Ising model on the strained honeycomb lattice, with J₁, J₂, J₃, J₄, J₄′ and J₆

The infinite strained honeycomb lattice has sites (0,0), (0,2), repeated with periods (1,3) and (−1,3), with metric R² = 4x² + y². Each site has a spin σ = ±1, and H = Σ J σᵢσⱼ, counting each pair once, with couplings labelled by symmetry class.

class | R² | example | pairs per site
1 | 4 | (0,0) to (0,2) | 1/2
2 | 5 | (1,−1) to (0,0) | 1
3 | 13 | (0,0) to (1,3) | 2
4 | 16 | (0,0) to (2,0) | 1
4′ | 16 | (0,−4) to (0,0) | 1/2
6 | 29 | (0,0) to (1,5) | 1

Bound the ground-state energy per site, E₀, for (J₁, J₂, J₃, J₄, J₄′, J₆) = (6, 5, −4, 4, 2, −6), (5, −5, −2, 2, −2, 1), (8, 2, −6, −6, 5, −8), (5, −5, −1, −2, 2, 1) and (20, −5, −9, −8, −13, 16).

With spatial averages C = ⟨σᵢσⱼ⟩, the energy per site is E = (1/2)J₁C₁ + J₂C₂ + 2J₃C₃ + J₄C₄ + (1/2)J₄′C₄′ + J₆C₆. An inequality that holds in every state of a small cluster can be averaged over all the cluster's symmetry images. That makes it a linear constraint on these moments in any configuration, periodic or not. Below, a, b, c, … are the values on a cluster's sites, in order, and brackets give the classes of their pairs. Each step adds a constraint that the last optimum violates, and minimizes E again. The steps were picked from a wider search, with the final certificate known.

For (6, 5, −4, 4, 2, −6), E = 3C₁ + 5C₂ − 8C₃ + 4C₄ + C₄′ − 6C₆. Term by term, E ≥ −27 at the moments (C₁, C₂, C₃, C₄, C₄′, C₆) = (−1, −1, 1, −1, −1, 1).
On the triangle a (0,0), b (2,0), c (1,3) [ac, bc in class 3; ab in 4], ⟨(a+b−c)²⟩ = 3 − 4C₃ + 2C₄ ≥ 1, as the sum is odd, so L₁ = 1 − 2C₃ + C₄ ≥ 0. It was −2 at the last optimum; now linear programming gives E ≥ −19 at (−1, −1, 1, 1, −1, 1).
On the triangle a (1,−3), b (0,0), c (0,2) [bc in 1; ab in 3; ac in 6], (b+c−a)² ≥ 1 gives L₂ = 1 + C₁ − C₃ − C₆ ≥ 0. It was −2; now E ≥ −16 at (0, −1, 0, −1, −1, 1).
On (0,0), (2,0), (1,5) [ab in 4; ac, bc in 6], (a+b−c)² ≥ 1 gives L₃ = 1 + C₄ − 2C₆ ≥ 0. It was −2; now E ≥ −13 at (−1, −1, 0, −1, −1, 0).
On (1,−1), (0,0), (2,0) [ab, ac in 2; bc in 4], (a+b+c)² ≥ 1 gives L₄ = 1 + 2C₂ + C₄ ≥ 0. It was −2, but (1, −1, 1, 1, −1, 1) still reaches −13.
On (1,−1), (0,0), (0,2) [bc in 1; ab in 2; ac in 3], (a+b−c)² ≥ 1 gives L₅ = 1 − C₁ + C₂ − C₃ ≥ 0. It was −2; now E ≥ −21/2 at (0, −1/2, 1/2, 0, −1, 1/2).
The certificate is E + 21/2 = (5/4)L₁ + (17/4)L₂ + (7/8)L₃ + (15/8)L₄ + (5/4)L₅ + (1 + C₄′), in which no term is negative. From above, a search of periodic cells suggests σ = −1 only where 3x − y ≡ 0, 2 mod 8 (8-site cell). Per cell 2 of 4, 6 of 8, 4 of 16, 4 of 8, 4 of 4 and 2 of 8 pairs are antiparallel, which matches the optimum, so E₀ = −21/2.
Relative to the ordering energy (a uniformly random configuration’s energy minus this one’s), 21/2, the gap went 157%, 81%, 52%, 24%, 24%, 0, and dropping one constraint reopens it to 24% (L₁), 81% (L₂), 11% (L₃), 24% (L₄) or 24% (L₅). For general couplings the multipliers are (2J₄ + J₆ − J₂ − 2J₃)/4 on L₁, (J₁ + J₂ − 2J₃ − 2J₄ − J₆)/4 on L₂, (2J₃ + 2J₄ − J₁ − J₂ − 3J₆)/8 on L₃, (J₁ + 3J₂ + 2J₃ + 2J₄ + J₆)/8 on L₄, (J₂ − J₁ − 2J₃ − 2J₄ − J₆)/4 on L₅ and J₄′/2 on (1 + C₄′). Varying J₄ alone, the proof holds for 3/2 ≤ J₄ ≤ 13/2. Above 13/2 the structure is beaten by σ = −1 only where 3x + 2y ≡ 0, 1, 3, 10 mod 12 (8-site cell), with moments (−1, 0, 0, −1, −1, 0).

For (5, −5, −2, 2, −2, 1), E = (5/2)C₁ − 5C₂ − 4C₃ + 2C₄ − C₄′ + C₆. With L₁ to L₅, E ≥ −23/2 at (−1, 1, 1, 1, 1, −1).
On the sites of L₅, (b+c−a)² ≥ 1 gives L₆ = 1 + C₁ − C₂ − C₃ ≥ 0. It was −2; now E ≥ −9 at (0, 1, 0, −1, 1, −1).
On the sites of L₄, (b+c−a)² ≥ 1 gives L₇ = 1 − 2C₂ + C₄ ≥ 0. It was −2; now E ≥ −13/2 at (−1, 0, 0, −1, 1, −1).
On the sites of L₃, (a+b+c)² ≥ 1 gives L₈ = 1 + C₄ + 2C₆ ≥ 0. It was −2, but (1, 1, 1, 1, 1, −1) still reaches −13/2.
On the sites of L₂, (a−b+c)² ≥ 1 gives L₉ = 1 − C₁ − C₃ + C₆ ≥ 0. It was −2; now E ≥ −6 at (0, 1/2, 1/2, 0, 1, −1/2).
The certificate is E + 6 = (1/2)L₁ + (11/4)L₆ + (9/8)L₇ + (3/8)L₈ + (1/4)L₉ + (1 − C₄′). Take σ = −1 only where 3x − y ≡ 0, 4, 6, 10 mod 24 (8-site cell). Per cell 2 of 4, 2 of 8, 4 of 16, 4 of 8, 0 of 4 and 6 of 8 pairs are antiparallel, which matches the optimum, so E₀ = −6.
Relative to the ordering energy, 6, the gap went 92%, 50%, 8.3%, 8.3%, 0, and dropping one constraint reopens it to 17% (L₁), 92% (L₆), 33% (L₇), 8.3% (L₈) or 8.3% (L₉). As C₂ = 1/2 + (1/4)L₁ − (1/4)L₆ − (3/8)L₇ + (1/8)L₈ − (1/4)L₉, any configuration within ε of E₀ has 1/2 − ε ≤ C₂ ≤ 1/2 + (1/2)ε.

For (8, 2, −6, −6, 5, −8), E = 4C₁ + 2C₂ − 12C₃ − 6C₄ + (5/2)C₄′ − 8C₆. With L₁ to L₉, E ≥ −45/2 at (1, 1, 1, 1, −1, 1).
On (1,−1), (0,0), (1,3) [ab in 2; bc in 3; ac in 4′], (a−b+c)² ≥ 1 gives L₁₀ = 1 − C₂ − C₃ + C₄′ ≥ 0. It was −2; now E ≥ −119/6 at (1/3, −1/3, 1/3, 1, −1, 1).
The certificate is E + 119/6 = (22/3)L₂ + (10/3)L₅ + (4/3)L₁₀ + 6(1 − C₄) + (7/6)(1 + C₄′) + (2/3)(1 − C₆). Take σ = −1 only where y ≡ 0, 2, 3, 5, 8, 15 mod 18 (12-site cell). Per cell 2 of 6, 8 of 12, 8 of 24, 0 of 12, 6 of 6 and 0 of 12 pairs are antiparallel, which matches the optimum, so E₀ = −119/6.
Relative to the ordering energy, 119/6, the gap went 13%, 0, and dropping one constraint reopens it to 74% (L₂), 34% (L₅) or 13% (L₁₀). The simpler choice of σ = −1 only where y ≡ 0 mod 3 (2-site cell) has moments (−1, −1, 1, 1, −1, −1), so the certificate's nonzero term is 1 − C₆ = 2, and it lies (2/3)·2 = 4/3 above the lower bound.

For (5, −5, −1, −2, 2, 1), E = (5/2)C₁ − 5C₂ − 2C₃ − 2C₄ + C₄′ + C₆. With L₁ to L₁₀, E ≥ −19/2 at (−1, 1, −1, 1, −1, −1).
On the sites of L₂, (a+b+c)² ≥ 1 gives L₁₁ = 1 + C₁ + C₃ + C₆ ≥ 0. It was −2; now E ≥ −8 at (0, 1, 0, 1, 0, −1).
The certificate is E + 8 = (7/4)L₆ + L₁₀ + (3/4)L₁₁ + (9/4)(1 − C₂) + 2(1 − C₄) + (1/4)(1 + C₆). Take σ = −1 only where y ≡ 0, 2, 3, 11 mod 12 (8-site cell). Per cell 2 of 4, 0 of 8, 8 of 16, 0 of 8, 2 of 4 and 8 of 8 pairs are antiparallel, which matches the optimum, so E₀ = −8.
Relative to the ordering energy, 8, the gap went 19%, 0, and dropping one constraint reopens it to 44% (L₆), 13% (L₁₀) or 19% (L₁₁). For general couplings the multipliers are (J₁ − 4J₃ − J₄′)/4 on L₆, J₄′/2 on L₁₀, (J₁ + 4J₃ + J₄′)/4 on L₁₁, (4J₃ − J₁ − 4J₂ − J₄′)/4 on (1 − C₂), −J₄ on (1 − C₄) and (4J₆ − J₁ − 4J₃ − J₄′)/4 on (1 + C₆). Varying J₂ alone, the proof holds for J₂ ≤ −11/4. Above −11/4 the structure is beaten by σ = −1 only where y ≡ 0 mod 3 (2-site cell), with moments (−1, −1, 1, 1, −1, −1).

For (20, −5, −9, −8, −13, 16), E = 10C₁ − 5C₂ − 18C₃ − 8C₄ − (13/2)C₄′ + 16C₆. With L₁ to L₁₁, E ≥ −107/2 at (−1, −1, 1, 1, 1, −1).
On the sites of L₁₀, (a+b−c)² ≥ 1 gives L₁₂ = 1 + C₂ − C₃ − C₄′ ≥ 0. It was −2; now E ≥ −83/2 at (−1/3, 1/3, 1/3, 1, 1, −1).
The certificate is E + 83/2 = 11L₆ + L₉ + 6L₁₂ + 8(1 − C₄) + (1/2)(1 − C₄′) + 15(1 + C₆). Take σ = −1 only where y ≡ 0, 2, 3, 6, 14, 17 mod 18 (12-site cell). Per cell 4 of 6, 4 of 12, 8 of 24, 0 of 12, 0 of 6 and 12 of 12 pairs are antiparallel, which matches the optimum, so E₀ = −83/2.
Relative to the ordering energy, 83/2, the gap went 29%, 0, and dropping one constraint reopens it to 53% (L₆), 4.8% (L₉) or 29% (L₁₂). The simpler choice of σ = −1 only where y ≡ 0 mod 3 (2-site cell) has moments (−1, −1, 1, 1, −1, −1), so the certificate's nonzero term is 1 − C₄′ = 2, and it lies (1/2)·2 = 1 above the lower bound.

The searches whose results were kept took 0.5 s.